Sum-rule bounds on the frontier π polarizability of the cyclohexadienyl radical

The cyclohexadienyl radical, C₆H₇, has the SMILES C1=C[CH]C=CC1, whose order numbers its heavy atoms. Its heavy atoms are held planar, with these (x, y, z) in Å and their images under x → −x and y → −y: C1 (0, −1.26, 0.53), C2 (0, −1.23, −0.83), C3 (0, 0, −1.55), C6 (0, 0, 1.36), H on C6 (−0.87, 0, 2.05). The other hydrogens lie on the outer bisectors, with C–H = 1.09 Å. π means odd in x. Ĥ is the Coulomb Hamiltonian of 7 π electrons (36 more are frozen) in 7 orbitals: π₁² π₂² π₃² π₄¹ of Hartree–Fock (ROHF) in cc-pVDZ, and the 3 virtual π combinations closest to the STO-3G space. Its rounded integrals define a finite-basis problem, not the continuum one. Energies are in Eh, with totals counted from E(ROHF) = −231.241 Eh. The spin-averaged Fock levels are π₁ −0.579 (46% on C6), π₂ −0.424 (23% each on C2 and C4), π₃ −0.352, π₄ −0.087 (59% on C3), π₅ 0.275, π₆ 0.387 (23% each on C2 and C4) and π₇ 0.652 (47% on C6). Percentages are uncertified weights of orbitals on atoms and, below, of vectors in excitations i → a of the ROHF determinant (only the largest are listed).

ψ is the lowest of 404 ²B₁ states (in C₂v). An excited state n, at ω above it, has strength s = |⟨n|Z|ψ⟩|², where Z sums the electrons' coordinates. Bound α_zz = 2Σs/ω, and likewise α_yy, in atomic units, from the sums m_k = Σsωᵏ, which are expectation values in ψ, and a sharp floor under ω. Bounds are rounded outwards. Widths are taken from the printed bounds; other table entries, intermediate steps and diagnostics use unrounded values.

Z takes ψ into 403 excited ²B₁ states, as 30% π₃ → π₅, 23% π₂ → π₄ and 19% π₄ → π₆. The lowest (51% π₂ → π₄) has ω ≥ Δ = 0.183. Both ψ and Δ come from an untimed diagonalization, and are then verified. The sums are m₀ = 5.80146, m₁ = 2.82513, m₂ = 1.51707 and m₃ = 0.916695. Putting every ω at Δ gives Unsöld's α_zz ≤ 2m₀/Δ = 11.603/0.183 ≈ 63.5. The mean is a₁ = m₁/m₀ = 0.48697, so by convexity α_zz ≥ 11.603/0.48697 ≈ 23.8. With the variance b₁² = m₂/m₀ − a₁² ≈ 0.02436, the worst case is a 2×2 matrix with elements a₁, b₁ and a* that has one level at Δ. That needs a* = 0.183 + 0.02436/(0.48697 − 0.183) ≈ 0.2631, so α_zz ≤ 11.603/(0.48697 − 0.02436/0.2631) ≈ 29.5. From m₃ the true element is a₂ ≈ 0.7721, and 11.603/(0.48697 − 0.02436/0.7721) ≈ 25.47 is a lower bound again. In general the sums through m_2k fix k Lanczos steps, and α_zz = 2m₀/(a₁ − b₁²/(a₂ − b₂²/…)). As the derivatives of 1/ω alternate in sign, this is too low when cut off after a_k (Gauss), and too high when closed by the a* that puts a pole at Δ (Radau):
k | a_k | b_k | a* | α_zz ≥ | ≤ | width/middle
1 | 0.4870 | 0.1561 | 0.2631 | 23.8 | 29.5 | 21%
2 | 0.7721 | 0.2670 | 0.3230 | 25.47 | 26.21 | 2.9%
3 | 0.7381 | 0.5358 | 0.8746 | 25.73 | 26.01 | 1.1%
4 | 1.233 | 0.3929 | 0.6141 | 25.878 | 25.948 | 0.27%
5 | 1.041 | 0.6144 | 1.067 | 25.912 | 25.937 | 0.096%
6 | 1.546 | 0.6514 | 1.069 | 25.9261 | 25.9340 | 0.030%
7 | 1.542 | 0.7837 | 1.483 | 25.9307 | 25.9334 | 0.010%

The 7 steps take 2 ms. At k = 2, Gauss puts the rounded strengths 4.857 at 0.418 and 0.944 at 0.841, and Radau 0.312 at 0.183, 4.964 at 0.458 and 0.525 at 0.941. The uncertified spectrum's main lines are 0.998 at 0.353 (37% π₂ → π₄), 0.472 at 0.437 (14% π₄ → π₆) and 3.26 at 0.468 (74% π₃ → π₅). Radau's pole at Δ gives 13% of its bound, and the real level 6.2% of α_zz. The upper side has 37% of the unrounded slack. The oscillator strengths sum to 2m₁ = 5.65, against 7 active electrons.

Y takes ψ into 380 excited ²A₂ states, as 36% π₃ → π₄, 25% π₄ → π₅ and 13% π₂ → π₅. The lowest (54% π₃ → π₄) has ω ≥ Δ = 0.130. Here m₀ = 2.327, so α_yy ≤ 4.655/0.130 ≈ 35.9, and then:
k | a_k | b_k | a* | α_yy ≥ | ≤ | width/middle
1 | 0.4311 | 0.1806 | 0.2383 | 10.7 | 15.9 | 39%
2 | 0.5605 | 0.2715 | 0.3587 | 12.4 | 13.8 | 11%
3 | 1.042 | 0.5718 | 0.6085 | 12.76 | 13.21 | 3.5%
4 | 1.194 | 0.5933 | 0.7310 | 12.89 | 13.08 | 1.5%
5 | 1.274 | 0.7411 | 1.141 | 12.960 | 13.045 | 0.65%
6 | 1.484 | 0.6692 | 1.437 | 13.010 | 13.040 | 0.23%

By each table's last row, the difference α_zz − α_yy lies in [12.8907, 12.9234], and its sign is settled at k = 1. At a frequency ν < 0.183, 2/ω becomes 1/(ω − ν) + 1/(ω + ν). At k = 7, the ν² coefficient of α_zz lies in [173.9, 175.0], and α_zz(ν) in:
ν | k = 1 | k = 2 | k = 7
0.055 | [24.1, 30.9] | [25.89, 26.87] | [26.4770, 26.4840]
0.11 | [25.1, 37.6] | [27.2, 29.5] | [28.442, 28.496]
0.16 | [26.7, 73.8] | [29.5, 40.4] | [33.7, 35.0]